Two qubits with YY coupling, and one mode with bond coupling

With Pauli matrices X, Y, Z and an untruncated oscillator a, in units of a's quantum,
H = 0.5(Z₁ + Z₂) + 0.25Y₁Y₂ + a†a + 0.5Y₁Y₂(a + a†).
Bound the ground energy E from below, by sums of squares and by constraints on the ground state's moments.

Bounds are rounded outwards (lower ones down, upper ones up). Gaps and percentages come from the printed numbers, unless stated otherwise.

H is real and commutes with Z₁Z₂ and the relabelling (2 → 1, 1 → 2). A Ritz state with up to 6 quanta gives E ≤ −1.12927149, which is S ≈ 0.0985 below the uncoupled level at −1.0308. Dropping the square A†A with A = 0.5Y₁Y₂ + a leaves −0.25 + 0.5(Z₁ + Z₂) + 0.25Y₁Y₂, so E ≥ −1.2808, a gap of 1.5 S.

Any other squares A†A may be dropped too, if what remains acts on the qubits alone. Letting A combine a, a† and qubit operators of the same symmetry gives −1.1335, closing 97% of that gap. Further terms in A, the best pair first, with the runners-up in brackets:
Y₁Y₂a and Y₁Y₂a†: −1.1324, 98% closed (in their place, the pair with X₁X₂a would reach about −1.1324 and that with (Z₁a + Z₂a) −1.1335).

Pruned and rounded, such a certificate is H = R + Σ Qᵢⱼvᵢ†vⱼ, with Q positive semidefinite and given by its lower triangle:
v = (1, Z₁ + Z₂, Y₁Y₂, a, a†, Y₁Y₂a, Y₁Y₂a†),
Q = [0.582; 0.25, 0.112; 0.106, 0.054, 0.045; −0.098, −0.027, 0.063, 0.42; 0.062, 0.027, 0.009, −0.029, 0.009; 0.259, 0.077, −0.004, −0.019, 0.019, 0.515; 0.169, 0.077, 0.04, −0.019, 0.019, 0.029, 0.056].
Expanding reproduces H's terms with oscillators, here up to adjoints and relabelling:
Y₁Y₂a: 0.259 + 0.169 + 0.063 + 0.009 = 0.5
a†a: 0.42 + 0.009 + 0.515 + 0.056 = 1
a: −0.098 + 0.062 − 0.004 + 0.04 = 0
Z₁a: −0.027 + 0.027 = 0
iX₁Y₂a: −0.077 + 0.077 = 0
a²: −0.029 + 0.029 = 0
Y₁Y₂a²: −0.019 + 0.019 = 0
Y₁Y₂a†a: −2·0.019 + 2·0.019 = 0
What remains is R = −0.916 − 0.224Z₁Z₂, whose lowest eigenvalue gives E ≥ −1.14. This short version closes 93% of the first gap.

Allowing every A that is linear in the oscillator is the same as minimizing ⟨H⟩ over moments of degree 2 with all ⟨A†A⟩ ≥ 0, and gives −1.12943. An eigenstate also has ⟨[H, O]⟩ = 0, which that optimum violates. Of the most violated cases, these four gain most, with shares from unrounded bounds:
[H, X₁X₂a²] = Z₁Z₂a − 2X₁X₂a² + i(X₁Y₂a² + Y₁X₂a²) has the mean 0.0028. Imposed alone, it closes under 1% of what is left.
[H, Y₁Y₂a²] = −a − i(X₁Y₂a² + Y₁X₂a²) − 2Y₁Y₂a² has the mean −0.0028. Imposed alone, it closes under 1% of what is left.
[H, X₁X₂a] = 0.5Z₁Z₂ − X₁X₂a + i(X₁Y₂a + Y₁X₂a) has the mean −0.0014. Imposed alone, it closes under 1% of what is left.
[H, Y₁Y₂a] = −0.5 − i(X₁Y₂a + Y₁X₂a) − Y₁Y₂a has the mean 0.0014. Imposed alone, it closes under 1% of what is left.
A ground state has ⟨O†[H, O]⟩ ≥ 0 as well, since O cannot lower its energy. One case limits the fourth moment:
O = a²: ⟨Y₁Y₂a†²a + 2a†²a²⟩ ≤ 0.

In the table O runs over the products whose commutator fits the degree, and ⟨Oᵢ†[H, Oⱼ]⟩ is a positive matrix.
constraints | moments | lower bound | gap/S | time
degree 2: squares | 21 | −1.12943 | 0.0016 | 10 ms
and [H, O] | 21 | −1.129357 | 8.7e-4 | 9 ms
and O†[H, O] | 21 | −1.129357 | 8.7e-4 | 20 ms
degree 4: squares alone | 50 | −1.12943 | 0.0016 | 20 ms
and O†[H, O] for O = a² | 50 | −1.12927221 | 7.3e-6 | 20 ms
and [H, O] | 50 | −1.12927201 | 5.3e-6 | 20 ms
and O†[H, O] | 50 | −1.12927151* | 2.0e-7 | 60 ms
*Proved, but the solver was too inaccurate to tell whether these constraints give more.
Squares of degree 4 alone gain nothing, as their quartic terms cannot cancel. The solver's residuals are bounded with the ground state's ‖aᵏψ‖ ≤ 0.5ᵏ, which follows from taking those powers for O. Maximizing ⟨H⟩ under the last row's constraints gives E ≤ −1.1292715 with no trial state, which beats the Ritz bound that the gaps are taken from.

With ⟨H⟩ held below the Ritz bound, the sixth row encloses these moments of the equal mixture of ground states:
moment | first row's optimum (uncertified) | proved
⟨Z₁⟩ | −0.894 | [−0.8948, −0.8947]
⟨Y₁Y₂⟩ | −0.317 | [−0.3178, −0.3177]
⟨Y₁Y₂a⟩ | −0.213 | [−0.2123, −0.2122]
⟨a²⟩ | 0.107 | [0.1061, 0.1062]
⟨a†a⟩ | 0.058 | [0.0571, 0.0572]